Ground-state energy in 7 dimensions of jellium with the inverse-cube repulsion 1/r³

Identical classical particles lie in 7 dimensions at mean density 1, with the pair energy v(r) = 1/r³. A uniform neutralizing background removes the k = 0 Fourier component. Bound e₀, the infimum of the energy per particle e over all periodic configurations, with any cell and any number of particles in it.

Bounds are rounded outwards (lower ones down, upper ones up). Gaps come from the printed bounds.

The potential is a mixture of Gaussians, v = ∫ exp(−τr²) dμ with dμ = τ^(1/2) dτ/Γ(3/2). Each is positive and has a positive transform, so it contributes at least the larger of 0 and [(π/τ)^(7/2) − 1]/2, before the background is subtracted. So split v at τ = π into the narrow part s = Γ(3/2, πr²)/(Γ(3/2) r³) and the wide part w, with ŵ(k) = ∫₀^π (π/τ)^(7/2) exp(−π²k²/τ) dμ. Poisson summation gives
e = b + ½ Σ n s(r) + ½ Σ m ŵ(k),
where n is the mean number of partners at distance r, m ≥ 0 is the Bragg intensity at |k| > 0 (1 for each reciprocal vector of a lattice), and transforms use exp(−2πik·x). Both sums are nonnegative, as in Onsager's argument, so e₀ ≥ b = [−ŝ(0) − w(0)]/2 ≈ (−3.141593 − 4.18879)/2, which rounds down to −3.66520.

The lowest six of 8 crystals, with both sums taken over all shells and their tails bounded:
crystal | first two r (n) | ½ Σ n s | first two k (m) | ½ Σ m ŵ | e, at most
D₇⁺ | 1.323 (64), 1.414 (84) | 0.2482 | 1.323 (64), 1.414 (84) | 0.2695 | −3.1475
E₇* | 1.287 (56), 1.486 (126) | 0.2627 | 1.346 (126), 1.903 (756) | 0.2788 | −3.1237
E₇ | 1.346 (126), 1.903 (756) | 0.25654 | 1.287 (56), 1.486 (126) | 0.28617 | −3.1224
D₇* | 1.104 (14), 1.461 (128) | 0.3759 | 1.281 (84), 1.811 (574) | 0.3595 | −2.9298
D₇ | 1.281 (84), 1.811 (574) | 0.3283 | 1.104 (14), 1.461 (128) | 0.4186 | −2.9182
A₇* | 1.085 (16), 1.421 (56) | 0.45725 | 1.219 (56), 1.724 (420) | 0.44351 | −2.7644

The sums can't both be small. For any radial Schwartz function g, Σ n g(r) − Σ m ĝ(k) = ĝ(0) − g(0), so g ≤ s and ĝ ≥ −ŵ give Cohn and Kumar's bound e₀ ≥ b + [ĝ(0) − g(0)]/2. One shell, the same in r and k, satisfies this identity for every cubic in x = πr² times e⁻ˣ if 8x² − 66x + 99 = 0 and n = m = eˣ/((4/7)x − 1). The larger root is x = 6.279, so r = 1.4138 and n = 206.1. A cubic can thus gain at most (206.1/2)(0.002016 + 0.002175), which rounds up to 0.432. With x = πr² and y = πk², the transform takes x, x², x³ times e⁻ˣ to 3.5 − y, 15.75 − 9y + y², 86.625 − 74.25y + 16.5y² − y³ times e⁻ʸ. So
g = (−0.4903 + 0.03896x + 0.1341x² − 0.01605x³) e⁻ˣ has
ĝ = (0.36780375 − 0.0541475y − 0.130725y² + 0.01605y³) e⁻ʸ.
Interval arithmetic proves both inequalities for this pair, which gains 0.429051875: e₀ ≥ −3.237.

Optimized polynomials, verified in the same way. Gaps are relative to the correlation energy, 3.148, by which the upper bound undercuts the 0 of uncorrelated particles. The shells (uncertified) are the first with a weight over 0.001 in the relaxed optimum, the cheapest n, m ≥ 0 that obey Poisson's formula to that degree. No configuration need have them.
degree | r (n) | k (m) | lower bound | gap | seconds
3 | 1.414 (206) | 1.414 (206) | −3.2335 | 2.7% | 0.07
7 | 1.374 (154), 2.037 (1574) | 1.374 (154), 2.037 (1574) | −3.1764 | 0.92% | 0.09
11 | 1.368 (147), 1.988 (1161) | 1.368 (147), 1.988 (1161) | −3.1677 | 0.64% | 0.1
19 | 1.366 (145), 1.972 (1041) | 1.366 (145), 1.972 (1041) | −3.1653 | 0.57% | 0.1
31 | 1.366 (145), 1.971 (1031) | 1.366 (145), 1.971 (1031) | −3.1651 | 0.56% | 0.3
So −3.1651 ≤ e₀ ≤ −3.1475.

On the D₇⁺ crystal, the slack n (s − g)/2 or m (ŵ + ĝ)/2 of the last g is shared as 25.8% at r = 1.323, 20.6% at r = 1.414, 1.5% at r = 1.936, 27.0% at k = 1.323, 21.4% at k = 1.414, 1.5% at k = 1.936 and 2.2% farther out.

With the g of degree 31, Σ n (s − g) is at most twice the gap of 0.0176 in any configuration at least as good as the best crystal here. For r ≤ 1.1, s − g ≥ 0.022, so a particle averages at most 1.6 partners there, where an ideal gas has 9.2.